Consistent marginals for a spin-(½, 3/2, ½) Heisenberg strip with three sites, one hexagon and one octagon per cell

Each cell n ∈ ℤ has spins aₙ, bₙ and cₙ of lengths ½, 3/2 and ½ (ħ = 1), and

H = Σₙ [aₙ·bₙ + bₙ·aₙ₊₁ + aₙ·cₙ + cₙ·aₙ₊₂].

Bound the ground-state energy per cell, e, by requiring a cluster's density matrix to look translation invariant.

Gaps and percentages come from the printed, rounded numbers, unless stated otherwise.

On the consecutive sites b₁, c₁, a₂, b₂, c₂, a₃ (written b₁…a₃), sharing each term equally among its copies gives

K = a₂·b₂ + (1/2) (b₁·a₂ + b₂·a₃) + a₂·c₂ + c₁·a₃,

whose translates add up to H. The lowest sectors of K begin at −2.265 for total spin 1 (14 multiplets), −2.503 for 2 (15) and −2.77752 for 3 (11). So e ≥ −2.7776 (bounds are verified and rounded outwards). Averaged over translations, the true state has the same reduced density matrix (marginal) on b₁c₁a₂ and b₂c₂a₃, and minimizing ⟨K⟩ under that condition raises the bound to −2.7234. To see what matters, each row below requires one more operator to have the same mean on all its copies in the cluster. Each was picked for its gain and simplicity, from up to 13 tried at that step.

operator | copies' means in the previous optimal density matrix | e ≥ | part of the full gain so far | lost if only this row is dropped (from unrounded values)
bₙ·cₙ | 0.51, 0.73 | −2.7382 | 73% | 99%
bₙ·aₙ₊₁ | −0.77, −0.95 | −2.7274 | 93% | 20%
cₙ·aₙ₊₁ | −0.172, −0.119 | −2.7235 | 99.8% | 7%

The multipliers of these conditions add terms that cancel between translates. Rounded, they give the certificate

K′ = a₂·b₂ + 0.6 b₁·a₂ + 0.4 b₂·a₃ + a₂·c₂ + c₁·a₃ − 0.3 b₁·c₁ + 0.3 b₂·c₂ − 0.15 c₁·a₂ + 0.15 c₂·a₃.

The lowest sectors of K′ begin at −2.179 for total spin 1, −2.715 for 2 and −2.7245 for 3. So e ≥ −2.7245. The last row's −2.7235 uses the multipliers before rounding, and the full −2.7234 uses all the conditions, in separate certificates.

On c₁…c₃, equal shares give −2.636, and equal marginals on c₁…c₂ and c₂…c₃ give −2.492.

operator | copies' means in the previous optimal density matrix | e ≥ | part of the full gain so far | lost if only this row is dropped (from unrounded values)
{cₙ·bₙ₊₁, bₙ₊₁·aₙ₊₁} (anticommutator) | −1.40, −0.99 | −2.594 | 29% | 3%
{aₙ·bₙ, bₙ·cₙ} (anticommutator) | −1.66, −1.22 | −2.559 | 53% | under 0.1%
bₙ·cₙ | 0.58, 0.75 | −2.519 | 81% | 1%
aₙ·bₙ | −1.07, −0.82 | −2.498 | 96% | 18%
aₙ·cₙ | −0.344, −0.291 | −2.492 | 100% | 4%

Rounded, the multipliers of these conditions give

K″ = a₃·b₃ + b₂·a₃ + a₃·c₃ + c₁·a₃ − 0.25 b₂·c₂ + 0.25 b₃·c₃.

The multiplier of {cₙ·bₙ₊₁, bₙ₊₁·aₙ₊₁} rounds to zero. The multiplier of {aₙ·bₙ, bₙ·cₙ} rounds to zero. The cluster also holds a₂, which this operator leaves free but the sectors count. The lowest sectors of K″ begin at −2.492 for total spin 5/2, −2.4953 for 7/2 and −2.4953 for 9/2. The lowest is a root of 16λ³ − 24λ² − 99λ + 151. So e ≥ −2.496. The last row's −2.492 uses the multipliers before rounding, in a separate certificate.

Matrix-product states of bond dimension χ give e ≤ −2.357 (χ = 2), −2.464 (χ = 4) and −2.465 (χ = 8 to 32). The best product state found has −2.000, so the correlation energy is about 0.465. The table's three lower bounds impose no condition, equal means for the terms of H, and equal marginals. The gap from the third to −2.465 is given relative to the correlation energy.

best cluster tried of each length | states | no condition | terms of H | marginals | gap | time
c₁…a₃ | 64 | −2.967 | −2.967 | −2.967 | 108% | 0.4 s
b₁…a₃ | 256 | −2.7776 | −2.7772 | −2.7234 | 56% | 0.2 s
c₁…c₃ | 512 | −2.636 | −2.500 | −2.492 | 5.8% | 0.2 s
b₁…c₃ | 2048 | −2.550 | −2.497 | −2.480 | 3.2% | 0.7 s
b₁…a₄ | 4096 | −2.600 | −2.496 | −2.477 | 2.6% | 2 s

Hence −2.477 ≤ e ≤ −2.465. The lower bound comes from the marginals on b₁…a₄, by a separate certificate that is not printed. On b₁…a₄, operators outside H close 61% of the gap left at −2.496.

uncertified mean | optimum on 6 spins | on 9 | trial state
aₙ·bₙ | −1.039 | −0.929 | −0.930
bₙ·aₙ₊₁ | −0.831 | −0.929 | −0.930
aₙ·cₙ | −0.308 | −0.310 | −0.303
cₙ·aₙ₊₂ | −0.545 | −0.310 | −0.303
bₙ·cₙ | 0.592 | 0.721 | 0.720
cₙ·aₙ₊₁ | −0.162 | −0.207 | −0.205